A bulk exciton with Rashba coupling in both bands

In effective atomic units, H = ½p² + ½(σ_xp_y − σ_yp_x) − 0.4(τ_xp_y − τ_yp_x) − 1/r describes the relative motion at zero total momentum, with Pauli matrices σ and τ for the two carriers and no exchange. Enclose E, the second level with J_z = L_z + (σ_z + τ_z)/2 = 0, even parity under x → −x combined with σ_xτ_x and even parity in z, in the 3D continuum.

Bounds are rounded outwards (lower ones down, upper ones up). Gaps and percentages come from the printed numbers.

The mirror parity makes the two helicities equal, so the couplings add. Without the attraction, H₀ has in this sector the lowest band ½p² − √((0.1p_y)² + (0.1p_x)²). Its minimum is at |p| = 0.1, where the energy is E₀ = −0.1²/2 = −0.005. Below, a label (m, spin) stands for its normalized projection on the mirror sector, so that m = 0 with ↑↓ has the spinor (|↑↓⟩ + |↓↑⟩)/√2.

Giving 0.415p² to the attraction puts its second level in this sector, n = 2, at −0.125/0.83. Then the band of H₀ − 0.415p² starts at −0.1²/0.34 = −1/34. Together, E ≥ −0.1801.

To prove E ≥ ε, show that H − ε has at most one negative eigenvalue. For a share t of the kinetic energy, write H − ε = [t(p² + λ²)/2 − 1/r] + W. The bracket is diagonal in the Sturmians, which are Coulomb functions with the common exponent λ and ⟨1/r⟩ = 1. Its entries are tλn − 1, with n = radial nodes + ℓ + 1, so only the first few are negative. If W ≥ 0, then W ≥ WP(PWP)⁻¹PW for any projector P (Aronszajn), and with P on a few Sturmians that leaves a finite matrix.

Now P takes all Sturmians with n ≤ N. The upper bound is Rayleigh–Ritz's in the same shells, with its own λ, and both are checked in interval arithmetic.
N | functions | λ | t | lower | upper | gap/binding | seconds, given λ
2 | 3 | 0.55 | 0.77 | −0.1389 | −0.1250 | 0.11 | 0.008
3 | 6 | 0.5 | 0.83 | −0.13462 | −0.13415 | 0.0036 | 0.008
5 | 15 | 0.5 | 0.83 | −0.134491537 | −0.13449121 | 2.5e-6 | 0.008
7 | 28 | 0.5 | 0.83 | −0.13449147820 | −0.13449147808 | 9.3e-10 | 0.009
The binding energy obeys 0.12949147808 ≤ E₀ − E ≤ 0.12949147820, and relative gaps use its lower end. The earlier lower bound falls short of the best upper one by 35% (shared kinetic energy).

The best Ritz function's moments (uncertified) are ⟨1/r⟩ ≈ 0.251, ⟨r⟩ ≈ 5.91, ⟨σ_xp_y − σ_yp_x⟩ ≈ −0.181, ⟨τ_xp_y − τ_yp_x⟩ ≈ −0.181 and ⟨σ·τ⟩ ≈ 1.00. The weights of ℓ = 0, 1 and 2 are 0.9046, 0.0942 and 0.0012.

Other levels, bounded the same way:
sector | level | lower | upper | level − E ≥ | ≤
J_z = 0, odd mirror parity, even in z | 1 | −1.10242 | −1.10239 | −0.96793 | −0.96789
J_z = 1, even in z | 1 | −0.96363 | −0.96362 | −0.82914 | −0.82912
J_z = 2, even in z | 1 | −0.68569 | −0.68566 | −0.55120 | −0.55116
J_z = 0, even mirror parity, even in z | 1 | −0.50991 | −0.50990 | −0.37542 | −0.37540

Varying a factor on the coupling:
factor | E₀ | binding at least | at most
0.3 | −0.00045 | 0.12544 | 0.12545
0.7 | −0.00245 | 0.12731 | 0.12732
1 | −0.005 | 0.12949 | 0.12950
1.4 | −0.0098 | 0.13308 | 0.13309